A sum of squares for a Heisenberg magnet on a tree of eight sites

Site i has spin sᵢ and spin vector Sᵢ (ħ = 1). Enclose the lowest eigenvalue E₀ of
  H = S₁·S₂ + 3S₂·S₃ + 2S₂·S₄ + S₄·S₅ + 2S₄·S₆ + 2S₆·S₇ + 3S₇·S₈, with all spins 1/2

Bounds are rounded outwards (lower ones down, upper ones up). Percentages come from the rounded numbers as printed.

The aim is to write the energy as a constant plus squares A†A, whose means cannot be negative. Write [i j] for 4Sᵢ·Sⱼ. For spins ½, [i j]² = 3 − 2[i j] and [i j][j k] + [j k][i j] = 2[i k]. Let K = 4H = [1 2] + 3[2 3] + 2[2 4] + [4 5] + 2[4 6] + 2[6 7] + 3[7 8], and take
  A₁ = 4[1 4] − 4[2 4] − 7[3 4]
    A₁² = 243 − 32[1 4] − 32[1 2] − 56[1 3] − 32[2 4] + 56[2 3] − 98[3 4]
  A₂ = 7 + [2 4] + [4 5] + 2[4 6]
    A₂² = 67 + 12[2 4] + 12[4 5] + 20[4 6] + 2[2 5] + 4[2 6] + 4[5 6]
  A₃ = 9 + [1 2] + 3[2 3] + [2 4]
    A₃² = 114 + 16[1 2] + 36[2 3] + 16[2 4] + 6[1 3] + 2[1 4] + 6[3 4]
  A₄ = 10 + 2[6 7] + 3[7 8]
    A₄² = 139 + 32[6 7] + 42[7 8] + 12[6 8]
Let W = A₁² + 20A₂² + 17A₃² + 15A₄², and compare it with the energy term by term:
operator | coefficient in W | in 240K
[1 2] | −32 + 17·16 = 240 | 240
[2 3] | 56 + 17·36 = 668 | 720
[2 4] | −32 + 20·12 + 17·16 = 480 | 480
[4 5] | 20·12 = 240 | 240
[4 6] | 20·20 = 400 | 480
[6 7] | 15·32 = 480 | 480
[7 8] | 15·42 = 630 | 720
[1 4] | −32 + 17·2 = 2 | 0
[1 3] | −56 + 17·6 = 46 | 0
[3 4] | −98 + 17·6 = 4 | 0
[2 5] | 20·2 = 40 | 0
[2 6] | 20·4 = 80 | 0
[5 6] | 20·4 = 80 | 0
[6 8] | 15·12 = 180 | 0
1 | 243 + 20·67 + 17·114 + 15·139 = 5606 | 0
So 240K = W − 5606 + 52[2 3] + 80[4 6] + 90[7 8] − 2[1 4] − 46[1 3] − 4[3 4] − 40[2 5] − 80[2 6] − 80[5 6] − 180[6 8]. As ⟨W⟩ ≥ 0 and each bracket is −3 or 1, 4E₀ ≥ (−5606 − 156 − 240 − 270 − 2 − 46 − 4 − 40 − 80 − 80 − 180)/240 = −419/15 ≥ −27.9334.

For an upper bound, take 3a − b + c − d, where a = (1,5)(2,3)(4,6)(7,8), b = (1,2)(3,6)(4,5)(7,8), c = (1,6)(2,4)(3,5)(7,8), d = (1,5)(2,3)(4,8)(6,7) are products of singlets (↑↓ − ↓↑)/√2. Between two of them, Sᵢ·Sⱼ is −3/4 or 3/4 times the overlap if their bonds link i to j in an odd or even number of steps, and otherwise 0. So
  ⟨a|H|a⟩ = (3/4)(−3 − 2 − 3) = −6
  ⟨a|b⟩ = −1/4, ⟨a|H|b⟩ = (−3/16)(−1 − 3 − 2 − 1 − 2 − 3) = 9/4
  ⟨a|c⟩ = 1/4, ⟨a|H|c⟩ = (3/16)(−1 − 3 − 2 − 1 − 2 − 3) = −9/4
  ⟨a|d⟩ = −1/2, ⟨a|H|d⟩ = (−3/8)(−3 − 2 − 2 − 3) = 15/4
  ⟨b|H|b⟩ = (3/4)(−1 − 1 − 3) = −15/4
  ⟨b|c⟩ = −1/4, ⟨b|H|c⟩ = (−3/16)(−1 − 3 − 2 − 1 − 2 − 3) = 9/4
  ⟨b|d⟩ = 1/8, ⟨b|H|d⟩ = (3/32)(−1 − 3 − 2 − 1 − 2 − 2 − 3) = −21/16
  ⟨c|H|c⟩ = (3/4)(−2 − 3) = −15/4
  ⟨c|d⟩ = −1/8, ⟨c|H|d⟩ = (−3/32)(−1 − 3 − 2 − 1 − 2 − 2 − 3) = 21/16
  ⟨d|H|d⟩ = (3/4)(−3 − 2) = −15/4
and ⟨H⟩ = [9·(−6) − 6·(9/4) + 6·(−9/4) − 6·(15/4) − 15/4 − 2·(9/4) + 2·(−21/16) − 15/4 − 2·(21/16) − 15/4]/[9 − 6·(−1/4) + 6·(1/4) − 6·(−1/2) + 1 − 2·(−1/4) + 2·(1/8) + 1 − 2·(−1/8) + 1] = −249/38 ≤ −6.5526.

Hence −6.9834 ≤ E₀ ≤ −6.5526, a gap of 6.6% of the trial energy's depth below the spectrum's mean (at 0). Numerically (uncertified) E₀ ≈ −6.6322, so the lower bound has 82% of the slack.